The ground-state spin of Ni₁₄ as a ring of 14 with second-neighbour bonds

All 14 sites are Ni²⁺ (s = 1). H = Σ J Sᵢ·Sⱼ over 28 bonds (model values, cm⁻¹):
J = 20 on 1–3, 1–13, 2–4, 2–14, 3–5, 4–6, 5–7, 6–8, 7–9, 8–10, 9–11, 10–12, 11–13, 12–14
J = −8 on 1–2, 1–14, 2–3, 3–4, 4–5, 5–6, 6–7, 7–8, 8–9, 9–10, 10–11, 11–12, 12–13, 13–14
Without diagonalizing, which total spin from 0 to 14 has the least energy E(S)? M is the total Sᶻ.

Bounds are rounded outwards (lower ones down, upper ones up) unless marked “about”. Differences and the percentage come from the printed bounds.

Lieb–Mattis fails on the loop 1–2–3–1, with its 1 antiferromagnetic bond. A best collinear state turns 2, 3, 6, 7, 10, 11 down and frustrates 1–2, 1–13, 3–4, 5–6, 7–8, 9–10, 11–12, 12–14, for an energy −392 + 2×88 = −216 and |M| = 2. Others tie with it at |M| = 0. A matrix-product state certifies E(0) ≤ −389.59. Any sector with a lower bound above that is out.

Split H − 80M into solvable pieces and their symmetry images, whose minima add up to a lower bound. S(A) sums the spins on the sites A, and a ⊗ b → c gives the sizes of two spins and of their sum. M′ is a piece's own M:
  −8 S₁·S₂ is least at 1 ⊗ 1 → 2: 8×(−1) = −8 [14 images]
  20 S₁·S₃ − 40M′ is least at 1 ⊗ 1 → 1: 20×(−1) − 40×1 = −60 [14 images]
The pieces' fields total 2×40 = 80 on every site. The sum is −14×8 − 14×60 = −952, so at M = S, E(S) ≥ −952 + 80S. That reaches −389.59 at S ≈ 7.03, and excludes S ≥ 8.

A moment bound minimizes ⟨H⟩ requiring only ⟨O†O⟩ ≥ 0 for spin polynomials O of a given degree (at degree 3, scalars and vectors on connected sites), and that S² acts as S(S+1) in the moments used. Optimality adds two facts about a sector's lowest state: ⟨[H, Sᵢ·Sⱼ×Sₖ]⟩ = 0, and ⟨[O, [H, O]]⟩ ≥ 0 for O = Σ c Sᵢ·Sⱼ. Certified bounds on E(S) (costs are for S = 0), with a dash where one wasn't run:
S | multiplets | degree 1 (7 moments, <0.1 s) ≥ | degree 2 (194, 0.2 s) ≥ | + optimality (194, 0.3 s) ≥ | + degree 3 (1042, 3 s) ≥ | trial ≤
0 | 30,537 | −554.39 | −398.30 | −396.24 | −391.98 | −389.59
1 | 83,097 | −549.85 | −393.37 | −391.13 | −386.54 | −376.94
2 | 113,841 | −540.76 | −383.09 | – | – | –
3 | 118,482 | −527.14 | −367.25 | – | – | –
4 | 102,102 | −508.96 | −345.45 | – | – | –
5 | 75,075 | −486.25 | −317.85 | – | – | –
6 | 47,619 | −458.99 | −284.57 | – | – | –
7 | 26,091 | −427.19 | −245.85 | – | – | –
The spins not listed are already excluded.

Degree 1 removes none; degree 2 removes S = 2 to 7; optimality removes none; degree 3 removes S = 1. E(0) is enclosed to 2.39 cm⁻¹ (0.61% of 389.59). So the ground state has S = 0. The lowest level of another spin lies between −386.54 + 389.59 = 3.05 and −376.94 + 391.98 = 15.04 cm⁻¹ higher. In H − hM, no higher spin crosses before h = 3.05 cm⁻¹, about 3.3 T at g = 2 (0.9337 cm⁻¹ per tesla).

Uncertified, symmetrized ⟨Sᵢ·Sⱼ⟩ at S = 0 in the last relaxation (trial state in brackets), for one bond of each symmetry class: 0.13 (0.11) on 1–2, −1.35 (−1.35) on 1–3.